Which orbitals give the best lower bound from a few operators: one As–O π bond and one C–As σ bond of the molecule C[As]=O with its C–As bond stretched to 4.65 Å

The molecule CH₃AsO (SMILES C[As]=O), with its C–As bond stretched from 2.00 to 4.65 Å. Bond lengths in Å: As–O 1.58. We keep 4 electrons in 4 localized RHF/def2-SVP orbitals, and freeze the other 46. Filled in the mean field: 1 = π(As–O), 2 = σ(C–As). Empty: 3 = σ*(C–As), 4 = π*(As–O).

Let a_p and b_p remove an up and a down electron from orbital p, and E_pq = a_p†a_q + b_p†b_q. Then H = Σ h_pq E_pq + ½ Σ (pq|rs) (E_pq E_rs − δ_qr E_ps) is defined by these rounded integrals, with h_pq = h_qp and (pq|rs) = (qp|rs) = (rs|pq). Any others are set to zero. That can drop small repulsion integrals, apart from their mean field, which we add to h. With that and the rounding, this H is only a model of the active space. Energies are in millihartree.
h11 = −1459, h22 = −916, h33 = −947, h44 = −1093, h14 = 107, h23 = 118
(11|11) = 568, (11|22) = 192, (11|33) = 243, (11|44) = 402, (22|22) = 292, (22|33) = 292, (22|44) = 215, (33|33) = 308, (33|44) = 243, (44|44) = 386
(12|12) = 3, (13|13) = 5, (14|14) = 118, (23|23) = 151, (24|24) = 8, (34|34) = 10
(11|14) = −143, (11|23) = −81, (22|14) = 20, (22|23) = 41, (33|14) = −3, (33|23) = 36, (44|14) = −23, (44|23) = −97
(12|13) = −2, (12|24) = 4, (12|34) = −4, (13|24) = −4, (13|34) = 2, (14|23) = −15, (24|34) = −8

E₀ is the lowest energy of this finite-basis H for 4 electrons with total spin 0. ⟨H⟩ is linear in the moments γ_pq = ⟨E_pq⟩ and Γ(pq|rs) = ⟨E_pq E_rs⟩ − δ_qr γ_ps, the spin-free one- and two-electron reduced density matrices (RDMs). As H is real, we can take the state to be real, with γ_pq = γ_qp and Γ(pq|rs) = Γ(rs|pq) = Γ(qp|sr). Minimizing ⟨H⟩ over all values of the moments that meet a chosen set of necessary conditions is a semidefinite program, and gives a lower bound (the variational 2-RDM method, or bootstrap).

Our operators are the excitations E_pq, the triplet excitations M_pq = √6 b_p†a_q, the singlet pairs S_pq = b_q a_p + b_p a_q, the triplet pairs T_pq = √6 a_q a_p, the hole pairs S† and T†, and c_p = √2 a_p and c†. The square roots only clear fractions. Averaging a state over all directions of its spin leaves γ and Γ unchanged, so we always do so, for trial states too. Then γ and Γ determine the averages of our operators' products. Normal ordering gives
⟨E_pq†E_rs⟩ = δ_pr γ_qs + Γ(qp|rs)
⟨M_pq†M_rs⟩ = 3δ_pr γ_qs − Γ(qp|rs) − 2Γ(qs|rp)
⟨S_pq†S_rs⟩ = Γ(pr|qs) + Γ(ps|qr)
For holes, add 2δ_pq w_rs + 2δ_rs w_pq − δ_ps w_rq − δ_rq w_ps to each Γ(pq|rs), where w = δ − γ.

The N-representability conditions that we impose are:
- Sum rules, two for the number of electrons and one for the total spin: Σ γ_pp = 4, Σ_r Γ(pq|rr) = 3γ_pq and Σ_r Γ(pr|rq) = 0.
- Box bounds: 0 ≤ γ_pp ≤ 2, 0 ≤ Γ(pp|qq) ≤ 4, and any other γ is within ±1 and Γ within ±2.
- ⟨A†A⟩ ≥ 0 for each single operator A above.
- The square O†O has ⟨O†O⟩ ≥ 0 for every real combination O of the operators in a chosen basis, so that their moment matrix ⟨A†B⟩ is positive semidefinite. It has a block for each type of operator, and the constant 1 counts as type E. Complete blocks give the P (S, T), Q (S†, T†) and G (E, M) conditions.

This H is small enough to diagonalize, so we do that first. To make a trial state, we take the main kets of the exact lowest state, and optimize and round their amplitudes. This trial state, which we don't normalize, gives an upper bound. In its kets, pq creates the singlet pair a_p†b_q† + a_q†b_p†, and pp creates a_p†b_p†.
ψ = 100|11 22⟩ − 64|11 33⟩ − 21|22 44⟩ + 15|33 44⟩ − 9|14 33⟩ + 8|14 22⟩ − 3|12 34⟩
Its energy is U ≈ −3250.176, and its correlation energy, counted from its first ket, is 122. The orbitals hold 1.89, 1.40, 0.60 and 0.11 electrons. By the gap we mean U minus the lower bound, and by a gain or loss a rise or fall of the lower bound. We also solve with complete blocks beforehand, and use that bound and E₀ to judge our progress and decide when to stop.

We start with an empty basis. The bound is then −5846.

A complete block is the same condition in any orbitals, but a few operators are not, and nor are the box bounds. We add up to 18 operators in these orbitals, and then start again in atom-centred orbitals that span the same space. To set that budget, we made a first run in each set of orbitals, not shown here. Each could go past 14 operators while its gap was still large, but had to stop once it had 26 or more. They added 18 and 19 respectively. We took the smallest number, but at least 14. At each step we look for single operators or small groups that would rule out the current minimizer, and shortlist them, mainly by cheap estimates that use ψ. We try each candidate by solving again, and keep the one that raises the bound most per operator. Those that we show or work through are picked afterwards: the winner, and a sample that favours large gains and violations. Choices are made before rounding, and ties or very near ties are broken arbitrarily. Gains, losses and computed bounds follow from the rounded gaps, so a very small gain or loss shows as zero. Moments, matrix entries, weights and other diagnostics are each rounded from unrounded values, so they can disagree in the last digits, or show as zero when small. Numbers are computed in floating point unless they are called proved. Proved bounds are rounded outwards, and the windows between them come from the printed numbers, as do percentages. By the minimizer we mean the optimal moments, taken near their analytic centre if they aren't unique.

The dual solution is a certificate: it writes ⟨H⟩ as the bound plus nonnegative terms, such as weighted squares. A term's slack is its value in ψ, so the slacks add up to the gap and show where the bound, or ψ, falls short. In a tight certificate, an operator's square can therefore have a large weight only if the operator nearly annihilates ψ. A certificate's split into squares isn't unique, so squares that we quote in different places can come from different splits.

Step 1. The gap is 2596. We try 22 candidates, and show 12.
(a) The minimizer has Γ(23|44) = 2 (0.00 in ψ; coefficient −194 in ⟨H⟩, counting every term with this moment), Γ(24|43) = 2 (0.01 in ψ; coefficient −16 in ⟨H⟩), Γ(22|44) = 0, Γ(24|42) = 0, Γ(33|44) = 0 and Γ(34|43) = 0. For O = S24 − S34,
⟨O†O⟩ = [Γ(22|44) + Γ(24|42)] + [Γ(33|44) + Γ(34|43)] − 2[Γ(23|44) + Γ(24|43)] = 0.00 + 0.00 − 8.00 = −8.00, against 0.09 in ψ.
Adding S24 and S34 would constrain Γ(23|44) and Γ(24|43), whose box-bound terms have slack 231 + 177 = 408. They gain 326.
(b) The minimizer has γ22 = 2, γ44 = 0, Γ(22|33) = 0, Γ(23|32) = 0 and Γ(44|44) = 0. For O = M44 + 0.6 M32,
⟨O†O⟩ = [3γ44 − 3Γ(44|44)] + 0.36[3γ22 − 2Γ(22|33) − Γ(23|32)] − 1.2[Γ(23|44) + 2Γ(24|43)] = 0.00 + 2.16 − 7.20 = −5.04, against 1.6 in ψ.
Adding M32 and M44 would constrain Γ(23|44) and Γ(24|43), whose box-bound terms have slack 231 + 177 = 408. They gain 288.
(c) The minimizer has Γ(11|14) = 2 (0.18 in ψ; coefficient −286 in ⟨H⟩), γ14 = −1 (0.14 in ψ; coefficient 214 in ⟨H⟩), γ11 = 2, Γ(11|11) = 2, Γ(11|44) = 0 and Γ(14|41) = 0. For O = S11† − S14†,
⟨O†O⟩ = [4 − 4γ11 + 2Γ(11|11)] + [2 − γ11 − γ44 + Γ(11|44) + Γ(14|41)] − 2[2Γ(11|14) − 2γ14] = 0.00 + 0.00 − 12.00 = −12.00, against 0.1 in ψ.
Adding S11† and S14† would constrain Γ(11|14) and γ14, whose box-bound terms have slack 436 + 73 = 509. They gain 544.
Gains from other candidates: M11 and M14 → 301; M11, M14 and M23 → 595; M11, M14 and M32 → 595; M11 and M23 → 273; M11 and M41 → 278; M12 and M13 → 464; M14 and M22 → 12; M24 and M34 → 338; M42 and M43 → 316.
We keep S11† and S14†. The new certificate has S11† in the square of S14† − 0.96 S11†, with weight 78.

Step 2. The gap is 2052. We try 22 candidates, and show 10.
Terms with most slack, taking at most one from each block: 115(2 − Γ(23|44)) has 231; 118(2 + Γ(14|14)) has 188; 89(2 − Γ(24|43)) has 177.
(a) The minimizer has Γ(23|44) = 2 (0.00 in ψ; coefficient −194 in ⟨H⟩), Γ(24|43) = 2 (0.01 in ψ; coefficient −16 in ⟨H⟩), γ44 = 0, Γ(22|44) = 0, Γ(24|42) = 0, Γ(33|44) = 0 and Γ(34|43) = 0. For O = M24 + M34,
⟨O†O⟩ = [3γ44 − 2Γ(22|44) − Γ(24|42)] + [3γ44 − 2Γ(33|44) − Γ(34|43)] − 2[2Γ(23|44) + Γ(24|43)] = 0.00 + 0.00 − 12.00 = −12.00, against 0.3 in ψ.
Adding M24 and M34 would constrain Γ(23|44) and Γ(24|43), whose box-bound terms have slack 231 + 177 = 408. They gain 338.
(b) The minimizer has γ33 = 0, Γ(22|33) = 0, Γ(23|32) = 0 and Γ(44|44) = 0. For O = M23 + M44,
⟨O†O⟩ = [3γ33 − 2Γ(22|33) − Γ(23|32)] + [3γ44 − 3Γ(44|44)] − 2[Γ(23|44) + 2Γ(24|43)] = 0.00 + 0.00 − 12.00 = −12.00, against 1.8 in ψ.
Adding M23 and M44 would constrain Γ(23|44) and Γ(24|43), whose box-bound terms have slack 231 + 177 = 408. They gain 291.
(c) The minimizer has Γ(14|14) = −2 (−0.41 in ψ; coefficient 118 in ⟨H⟩), γ11 = 2 and Γ(11|11) = 2. For O = S11† + 0.6 S44†,
⟨O†O⟩ = [4 − 4γ11 + 2Γ(11|11)] + 0.36[4 − 4γ44 + 2Γ(44|44)] + 2.4Γ(14|14) = 0.00 + 1.44 − 4.80 = −3.36, against 0.55 in ψ.
Adding S44† would constrain Γ(14|14), Γ(14|44) and γ14, whose box-bound terms have slack 188 + 120 + 50 = 358. It gains 299.
Gains from other candidates: M11 and M23 → 273; M11 and M32 → 270; S12 and S13 → 246; S24 and S34 → 326; S22† → 22; S22†, S33† and S44† → 576; S23† → 40.
We keep S44†, which puts a singlet pair into π*(As–O). To see why S11† and S44† go together, note that S11†|22 44⟩ = S44†|11 22⟩. These kets have amplitudes −21 and 100 in ψ, so they cancel in S11† + 0.21 S44†. Its square averages to 0.0006 in ψ, against 0.18 for S11† alone. The new certificate has S44† in the square of S11† − 0.76 S14† + 0.23 S44†, with weight 127, and its cross terms with S44† supply all of the coefficient 118 of Γ(14|14) in ⟨H⟩.

In tables, O combines the new operators, and perhaps some already in the basis, so that its square has a negative average at the minimizer.

Step 3. The gap is 1753. We try 22 candidates, and show 9.
The off-diagonal moments that lower the minimizer's energy most, relative to ψ, are Γ(23|44) = 2 (0.00 in ψ; coefficient −194 in ⟨H⟩), Γ(11|23) = 2 (0.00 in ψ; coefficient −162 in ⟨H⟩), Γ(11|14) = 0.99 (0.18 in ψ; coefficient −286 in ⟨H⟩) and Γ(23|23) = −2 (−0.91 in ψ; coefficient 151 in ⟨H⟩).
add | O | ⟨O†O⟩ | in ψ | gain
E23, E44 | E23 − E44 | −3.9 | 0.79 | 184
M11, M23 | M11 + M23 | −12 | 1.9 | 300
M11, M32 | M11 + 0.6 M32 | −5.1 | 1.6 | 291
M23, M44 | M23 + M44 | −12 | 1.8 | 318
M32, M44 | M44 + 0.6 M32 | −4.9 | 1.6 | 306
M42, M43 | M43 + 0.6 M42 | −5.2 | 3.1 | 294
S24, S34 | S24 − S34 | −7.8 | 0.09 | 353
S22† | S14† + S22† | −8.0 | 1.2 | 37
S23† | S14† − S23† | −8.0 | 0.04 | 71
We keep S24 and S34. Since S24 takes an electron from the nearly empty π*(As–O), it nearly annihilates ψ, and its square averages to only 0.068 there. The new certificate has S24 in the square of S24 − 0.94 S34, with weight 61, and its cross terms with S24 supply −115 of the coefficient −194 of Γ(23|44) in ⟨H⟩.

Step 4. The gap is 1400. We try 22 candidates, and show 6.
add | O | ⟨O†O⟩ | in ψ | gain
E23, E32 | E23 + E32 | −3.8 | 0.18 | 163
M11, M23 | M23 + 0.9 M11 | −6.3 | 1.9 | 244
S12 | S12 − S34 | −4.8 | 1.2 | 66
S22† | S11† + S22† | −8.0 | 1.4 | 38
S22†, S33† | S11† + S22† + S33† | −24 | 0.5 | 351
S23† | S11† − S23† | −8.0 | 0.18 | 72
We keep S22† and S33†. Note that S22†|11 33⟩ = S33†|11 22⟩. These kets have amplitudes −64 and 100 in ψ, so they cancel in S22† + 0.64 S33†. Its square averages to 0.009 in ψ, against 1.2 for S22† alone. The new certificate has S33† in the square of S22† + 0.81 S33† + 0.07 S44† + 0.03 S11† + …, with weight 46, and its cross terms with S33† supply all of the coefficient 151 of Γ(23|23) in ⟨H⟩.

Steps 5 to 12, showing only what we keep:
step | gap | add | O | ⟨O†O⟩ | in ψ | gain
5 | 1049 | S23† | S23† − 0.8 S11† − 0.8 S44† | −12 | 1.5 | 406
6 | 643 | E14, E23, E32, E33 | E14 − E33 − 0.8 E23 − 0.8 E32 | −17 | 1.2 | 391
7 | 252.2 | E11 | E14 − 0.5 E11 | −0.92 | 0.74 | 56.0
8 | 196.2 | E22 | E22 + 0.7 E23 + 0.7 E32 | −2.8 | 2.9 | 61.7
9 | 134.5 | 1 | E11 + 0.9 E23 + 0.7 E32 − 1.1 | −0.81 | 0.83 | 66.4
10 | 68.1 | S12 | S34 − 0.8 S12 | −2.4 | 0.76 | 21.1
11 | 47.0 | E41 | E14 − 0.4 E11 + 0.3 E22 + 0.3 E41 | −0.21 | 0.10 | 15.4
12 | 31.6 | S13 | S24 − 0.9 S13 | −3.2 | 0.46 | 13.9

With 18 operators added, the bound is −3267.87 and the gap is 17.69.

The sum-of-squares certificate for the conditions that we chose, rounded to rational numbers and verified in exact arithmetic, proves E₀ ≥ −3267.87. These are some of its main squares:
weight | operator | slack
138 | E14 − 0.31 E11 + 0.24 E41 + 0.18 E22 + … | 1.2
83 | E23 + 0.92 E33 + 0.89 E22 − 1.86 + … | 0.6
13 | S22† + 0.79 S33† + 0.32 S14† + 0.24 S44† | 3.1
Note that E14|22 44⟩ = E41|11 22⟩. These kets have amplitudes −21 and 100 in ψ, so they cancel in E14 + 0.21 E41. Its square averages to 0.042 in ψ, against 0.13 for E14 alone.

With the trial state, we have proved −3267.87 ≤ E₀ ≤ −3250.17, a window of 17.70, or 15% of ψ's correlation energy. Our earlier diagonalization gave E₀ ≈ −3250.60, so the lower bound is off by 17.27 and the upper by 0.43.

Now take atom-centred orbitals. In terms of the first set of orbitals χ, they are:
1 = pz(As) ≈ 0.49χ1 + 0.87χ4
2 = pz(O) ≈ 0.87χ1 − 0.49χ4
3 = sp(C→As) ≈ 0.71χ2 + 0.70χ3
4 = p(As→C) ≈ 0.70χ2 − 0.71χ3
The integrals are rounded afresh, so E₀ may change a little:
h11 = −1089, h22 = −1462, h33 = −816, h44 = −1048, h12 = −100, h34 = 16
(11|11) = 400, (11|22) = 289, (11|33) = 128, (11|44) = 339, (22|22) = 778, (22|33) = 140, (22|44) = 285, (33|33) = 525, (33|44) = 145, (44|44) = 370
(12|12) = 6, (14|14) = 21, (23|23) = 2, (24|24) = 3, (34|34) = 4
(11|12) = 4, (11|34) = −6, (22|12) = −12, (22|34) = −32, (33|34) = −3, (44|34) = −6
(23|24) = −2

As before, we first diagonalize H, solve with complete blocks, and make a trial state:
ψ = 20|12 34⟩ + 20|22 34⟩ + 5|11 34⟩ + 5|22 33⟩ + 5|22 44⟩ + 3|12 33⟩ + 3|12 44⟩ + 2|14 23⟩
Its energy is U ≈ −3249.362, and its correlation energy, counted from the determinant of its most occupied natural orbitals, is 129. The orbitals hold 0.67, 1.33, 1.00 and 1.00 electrons.

With the same starting basis, the bound is −3620.

Steps 1 to 7, showing only what we keep:
step | gap | add | O | ⟨O†O⟩ | in ψ | gain
1 | 371 | M12, M22 | M12 + 0.8 M22 | −7.7 | 0.17 | 52
2 | 319 | S11, S44 | S11 + S44 | −8.0 | 0.16 | 42
3 | 277.1 | S11†, S12†, S22† | S11† + 0.8 S22† + 0.7 S12† | −13 | 0.4 | 66.5
4 | 210.6 | E22, E43 | E22 − E43 | −2.0 | 2.9 | 33.8
5 | 176.8 | E44 | E44 − 0.8 E43 | −1.5 | 1.4 | 20.8
6 | 156.0 | E33 | E33 + E43 − 0.8 E22 | −4.7 | 1.7 | 22.8
7 | 133.2 | E34 | E34 + E43 − 0.9 E22 | −5.8 | 3.7 | 28.6

Step 8. The gap is 104.6. We try 22 candidates, and show 7.
Terms with most slack: the square of E22 − 0.44 E34 − 0.38 E43 − 0.28 E44 + … with weight 33 has 36; 4.0(2 − Γ(23|24)) has 8; 4.0(2 + Γ(13|41)) has 8.
Off the diagonal, the energy is lowered most by Γ(22|34) = 1.69 (0.53 in ψ; coefficient −64 in ⟨H⟩), Γ(34|44) = 1.09 (0.18 in ψ; coefficient −12 in ⟨H⟩), γ12 = 0.86 (0.82 in ψ; coefficient −200 in ⟨H⟩) and Γ(23|24) = 2 (0.00 in ψ; coefficient −4 in ⟨H⟩).
add | O | ⟨O†O⟩ | in ψ | gain
1 | E22 − E34 + 0.9 E33 − 1.3 | −1.7 | 2.0 | 36.7
E11 | E11 + 0.8 E34 − 0.7 E33 | −3.8 | 1.2 | 36.7
M11, M34, M43 | M11 − 0.9 M34 − 0.9 M43 | −24 | 1.9 | 12.8
S22 | S44 + 0.9 S22 | −5.1 | 1.2 | 4.3
S22, S34 | S22 − 0.9 S34 + 0.9 S44 | −15 | 2.5 | 21.3
S33† | S22† + S33† | −7.9 | 0.16 | 4.0
S44† | S22† + 0.9 S44† | −6.3 | 0.14 | 5.8
We keep the constant.

Step 9. The gap is 67.9. We try 22 candidates, and show 9.
(a) The minimizer has Γ(12|21) = −0.30 (0.61 in ψ; coefficient 6 in ⟨H⟩), Γ(12|22) = 0.86 (0.66 in ψ; coefficient −24 in ⟨H⟩), γ11 = 0.68, γ12 = 0.92, γ22 = 1.18 and Γ(22|22) = 0.37. For O = E21 − 0.7 E22,
⟨O†O⟩ = [γ11 + Γ(12|21)] + 0.49[γ22 + Γ(22|22)] − 1.4[γ12 + Γ(12|22)] = 0.38 + 0.76 − 2.49 = −1.35, against 0.21 in ψ.
Adding E21 gains 9.6.
(b) The minimizer has Γ(23|24) = 2 (0.00 in ψ; coefficient −4 in ⟨H⟩), γ44 = 1.12, Γ(22|33) = 1.19, Γ(22|44) = 1.45, Γ(23|32) = −0.52 and Γ(24|42) = 0.45. For O = M24 + 0.9 M32,
⟨O†O⟩ = [3γ44 − 2Γ(22|44) − Γ(24|42)] + 0.81[3γ22 − 2Γ(22|33) − Γ(23|32)] − 5.4Γ(23|24) = 0.01 + 1.36 − 10.80 = −9.43, against 2.6 in ψ.
Adding M24 and M32 gains 7.6, though neither helps alone.
(c) The minimizer has γ33 = 1.02, Γ(33|44) = 1.12 and Γ(34|43) = −0.14. For O = S22† − 0.9 S34†,
⟨O†O⟩ = [4 − 4γ22 + 2Γ(22|22)] + 0.81[2 − γ33 − γ44 + Γ(33|44) + Γ(34|43)] − 3.6Γ(23|24) = 0.02 + 0.68 − 7.20 = −6.50, against 1.6 in ψ.
Adding S34† gains 7.7.
Gains from other candidates: M11 → 2.4; S12 → 4.4; S22 → 5.6; S22, S33 and S34 → 17.5; S33† → 4.0; S44† → 7.2.
We keep E21, which moves an electron from pz(As) to pz(O). The operator E21 − 0.7 E22 takes an electron from the antibonding combination of pz(As) and pz(O), φ1 − 0.7φ2 (where φ_p is orbital p), which holds only 0.12 electrons. So its square averages to only 0.21 in ψ, against 1.3 for E21 alone. The new certificate has E21 in the square of E22 − 0.76 E33 − 0.74 E21 + 0.83 + …, with weight 13, and its cross terms with E21 supply −36 of the coefficient −200 of γ12 in ⟨H⟩.

Step 10. The gap is 58.3. We try 22 candidates.
Terms with most slack: the square of E22 − 0.35 E34 − 0.32 E43 − 1.17 + … with weight 38 has 23; 4.0(2 − Γ(23|24)) has 8; 4.0(2 + Γ(13|41)) has 8.
Off the diagonal, the energy is lowered most by Γ(22|34) = 0.95 (0.53 in ψ; coefficient −64 in ⟨H⟩), Γ(23|24) = 2 (0.00 in ψ; coefficient −4 in ⟨H⟩) and γ12 = 0.86 (0.82 in ψ; coefficient −200 in ⟨H⟩).
As a check, we then solve for each operator not yet in block E, with these gains: E11 → 0.0; E12 → 11.0; E13 → 0.0; E14 → 0.0; E23 → 0.0; E24 → 0.0; E31 → 0.0; E32 → 0.0; E41 → 0.0; E42 → 0.0.
And for each not yet in block M: M11 → 0.2; M13 → 0.0; M14 → 0.0; M21 → 0.1; M23 → 0.0; M24 → 0.0; M31 → 0.0; M32 → 0.0; M33 → 0.0; M34 → 7.2; M41 → 0.0; M42 → 0.0; M43 → 7.4; M44 → 0.0.
And for each not yet in block S: S12 → 0.2; S13 → 0.0; S14 → 0.0; S22 → 5.6; S23 → 0.0; S24 → 0.0; S33 → 0.2; S34 → 0.0.
And for each not yet in block S†: S13† → 0.0; S14† → 0.0; S23† → 0.0; S24† → 0.0; S33† → 3.9; S34† → 7.1; S44† → 6.0.
The best of these is also the best of our candidates. We keep E12, which moves an electron from pz(O) to pz(As). The new certificate has E12 in the square of E22 − 0.38 E21 + 0.23 E12 − 1.19 + …, with weight 89, and its cross terms with E12 supply −48 of the coefficient −200 of γ12 in ⟨H⟩.

Step 11. The gap is 47.3. We try 22 candidates, and show 10.
add | O | ⟨O†O⟩ | in ψ | gain
E23, E42 | E23 − 0.8 E42 | −2.6 | 0.73 | 7.6
M34 | M34 + 0.8 M22 | −4.6 | 1.3 | 6.3
M43 | M43 + 0.8 M22 | −4.6 | 1.3 | 6.3
S22 | S44 + 0.8 S22 | −5.4 | 1.0 | 5.4
S22, S33, S34 | S22 + 0.9 S33 − 0.7 S34 | −11 | 2.0 | 23.3
S33 | S33 + S44 | −4.8 | 0.29 | 6.6
S33† | S22† + S33† | −7.8 | 0.16 | 3.9
S33†, S44† | S22† + 0.9 S33† + 0.9 S44† | −18 | 0.3 | 16.6
S34† | S22† − 0.8 S34† | −5.1 | 1.3 | 7.2
S44† | S22† + S44† | −7.8 | 0.16 | 6.0
We keep S33† and S44†. The new certificate has S33† in the square of S44† + 0.96 S33† + 0.25 S22†, with weight 2.1, and its cross terms with S33† supply all of the coefficient 2 of Γ(23|23) in ⟨H⟩.

Step 12. The gap is 30.7. We try 11 candidates, and show 5.
Terms with most slack: 4.0(2 − Γ(23|24)) has 8; 4.0(2 + Γ(13|41)) has 8.
Off the diagonal, the energy is lowered most by Γ(22|34) = 0.73 (0.53 in ψ; coefficient −64 in ⟨H⟩), Γ(23|24) = 2 (0.00 in ψ; coefficient −4 in ⟨H⟩), Γ(23|42) = 1.58 (−0.26 in ψ; coefficient −4 in ⟨H⟩) and Γ(14|41) = −0.65 (−0.42 in ψ; coefficient 21 in ⟨H⟩).
add | O | ⟨O†O⟩ | in ψ | gain
M33 | M22 + 0.9 M12 − 0.2 M33 | −0.15 | 0.11 | 0.0
M34 | M34 + 0.8 M22 | −4.9 | 1.3 | 6.6
M43 | M43 + 0.8 M22 | −4.9 | 1.3 | 6.6
M44 | M22 + 0.9 M12 + 0.2 M44 | −0.14 | 0.10 | 0.0
S34† | S22† − 0.8 S34† | −5.1 | 1.3 | 8.1
We keep S34†, which puts a singlet pair into sp(C→As) and p(As→C). The new certificate has S34† in the square of S33† + 0.89 S44† + 0.47 S34† − 0.44 S22†, with weight 4.9, and its cross terms with S34† supply all of the coefficient −4 of Γ(23|24) in ⟨H⟩.

With 18 operators added, the bound is −3271.91 and the gap is 22.55.

The sum-of-squares certificate for the conditions that we chose, rounded to rational numbers and verified in exact arithmetic, proves E₀ ≥ −3271.92. These are some of its main squares:
weight | operator | slack
299 | E33 + 0.09 E43 + 0.09 E22 − 1.19 + … | 0.9
142 | E22 − 0.3 E21 + 0.27 E12 − 1.26 + … | 5.7
22 | M22 + 0.95 M12 | 0.8
The operator M22 + 0.7 M12 puts an electron into the bonding combination of pz(O) and pz(As), φ2 + 0.7φ1, which already holds 1.88 electrons. So its square averages to only 0.15 in ψ, against 1.9 for M22 alone.

With the trial state, we have proved −3271.92 ≤ E₀ ≤ −3249.36, a window of 22.56, or 17% of ψ's correlation energy. Our earlier diagonalization gave E₀ ≈ −3249.95, so the lower bound is off by 21.97 and the upper by 0.59.

Each set of orbitals has its own trial state, and complete blocks would leave them gaps of 4.38 and 4.81. So to compare them, we give how far each gap is above that:
operators added, at most | localized orbitals | atom-centred orbitals
0 | 2592 | 366
4 | 1749 | 272.3
7 | 1045 | 205.8
11 | 639 | 128.4
14 | 130.1 | 53.5
18 | 13.31 | 17.74